Casimir bounds for V₁₄ as a 14-site fragment of the simple cubic lattice

All 14 sites are V⁴⁺ (s = 1/2). H = Σ J Sᵢ·Sⱼ over 21 bonds (model values, cm⁻¹):
J = 200 on 7–10, 9–10, 10–11, 10–13
J = 60 on 1–7, 2–9, 4–11, 5–13, 6–7, 6–9, 7–8, 8–11, 9–12, 11–14, 12–13, 13–14
J = 40 on 1–3, 2–3, 3–4, 3–5, 3–10
Bound E₀, the lowest of its 16,384 energies, by splitting H into solvable pieces.

Bounds are rounded outwards (lower ones down, upper ones up). Gaps, the slack and its shares come from the printed numbers.

If H is a sum of pieces, E₀ is at least the sum of their lowest eigenvalues. S(A) sums the spins on the sites A, so S(A)² = Σ s(s+1) + 2Σ Sᵢ·Sⱼ. Two such spins of sizes a and b, coupled to c (written a ⊗ b → c), have S(A)·S(B) = [c(c+1) − a(a+1) − b(b+1)]/2. Images are under the 8 symmetries generated by (1 2)(4 5)(7 9)(8 12)(11 13) and (2 4)(6 8)(9 11)(12 14).

Minimizing each bond, E₀ ≥ −5×40×(1/2)×(1/2 + 1) − 12×60×(1/2)×(1/2 + 1) − 4×200×(1/2)×(1/2 + 1) = −1290. That would need S₃·S(1,2,4,5,10) = −5×0.75 = −3.75, below its minimum −1.75.

A star is a site with some of its neighbours. A linear program shares the couplings among stars:
  40 S₃·S(1,2,4,5,10) ≥ −40×(1/2)×(5/2 + 1) = −70
  60 S₇·S(1,6,8,10) ≥ −60×(1/2)×(2 + 1) = −90; likewise S₉·S(2,6,10,12), S₁₁·S(4,8,10,14) and S₁₃·S(5,10,12,14)
  140 S₁₀·S(7,9,11,13) ≥ −140×(1/2)×(2 + 1) = −210
Pairs in several pieces get their full J: 140 + 60 = 200 on 7–10 (and pairs equivalent by symmetry). So E₀ ≥ −70 − 4×90 − 210 = −640. Bicliques such as S(1,10)·S(3,7) gain nothing.

Any state's mean energy bounds E₀ from above. A collinear state with 3, 7, 9, 11, 13 down satisfies every bond and gives −4×50 − 12×15 − 5×10 = −430. In a coupled state Sᵢ acts as gᵢS(A) (projection theorem), with g = 1 at first. Joining A to B adds the energy K times the product S(A)·S(B), where K = Σ J gᵢgⱼ over the bonds between them:
  Align S(1,2,4,5) to 2: g = 1/4.
  Align S(6,8,12,14) to 2: g = 1/4.
  Align S(7,9,11,13) to 2: g = 1/4.
  S(7,9,11,13) with S₁₀, 2 ⊗ 1/2 → 3/2: product (3.75 − 6 − 0.75)/2 = −1.5, K = 4×200×(1/4) = 200, energy −300; g scales by (6 − 1.5)/3.75 = 6/5 and −1/5.
  S(1,2,4,5) with S₃, 2 ⊗ 1/2 → 3/2: product (3.75 − 6 − 0.75)/2 = −1.5, K = 4×40×(1/4) = 40, energy −60; g scales by (6 − 1.5)/3.75 = 6/5 and −1/5.
  S(1…5) with S(6,8,12,14), 3/2 ⊗ 2 → 7/2: product (15.75 − 3.75 − 6)/2 = 3, K = 0, energy 0; g scales by (3.75 + 3)/15.75 = 3/7 and 4/7.
  S(1…6,8,12,14) with S(7,9,10,11,13), 7/2 ⊗ 3/2 → 2: product (6 − 15.75 − 3.75)/2 = −6.75, K = 4×60×(9/70)×(3/10) + 40×(−1/5)×(−3/35) + 8×60×(1/7)×(3/10) = 1068/35, energy −7209/35.
So E₀ ≤ −300 − 60 − 7209/35 = −19809/35, with S = 2.

method | certified E₀ | relative gap to −601.10
21 bonds | ≥ −1290.00 | 115%
+ 104 stars | ≥ −640.00 | 6.5%
+ 8 bicliques | ≥ −640.00 | 6.5%
+ mixtures of S(A)², S(B)², S(A)·S(B) on pairs, ≤ 6 connected sites, stars or bicliques (0.1 s) | ≥ −640.00 | 6.5%
SDP, ⟨O†O⟩ ≥ 0 for O linear in the spins (20 moments, <0.1 s) | ≥ −1290.01 | 115%
SDP, O quadratic (449 moments, 0.5 s) | ≥ −607.82 | 1.1%
collinear | ≤ −430.00 | 28%
coupled | ≤ −565.97 | 5.8%
diagonalization (blocks ≤ 1001, 1 s) | −601.11 to −601.10 | 0

Uncertified ⟨Sᵢ·Sⱼ⟩, averaged over images, in the ground state (coupled state in brackets): −0.359 (−0.375) on 1–3, −0.331 (−0.260) on 1–7, −0.190 (−0.116) on 3–10, −0.359 (−0.289) on 6–7, −0.355 (−0.375) on 7–10. The last split's slack, −601.1 + 640 = 38.9, divides among its pieces by how far their means in that state (from unrounded correlations) exceed their minima:
piece | mean | minimum | share with images
60 S₇·S(1,6,8,10) | −84.26 | −90 | 59%
140 S₁₀·S(7,9,11,13) | −199 | −210 | 28%
40 S₃·S(1,2,4,5,10) | −65.0 | −70 | 13%

Diagonalization finds S = 2 for the ground state. It puts other total spins, led by 1, above −559.21, so at least 41.89 cm⁻¹ higher.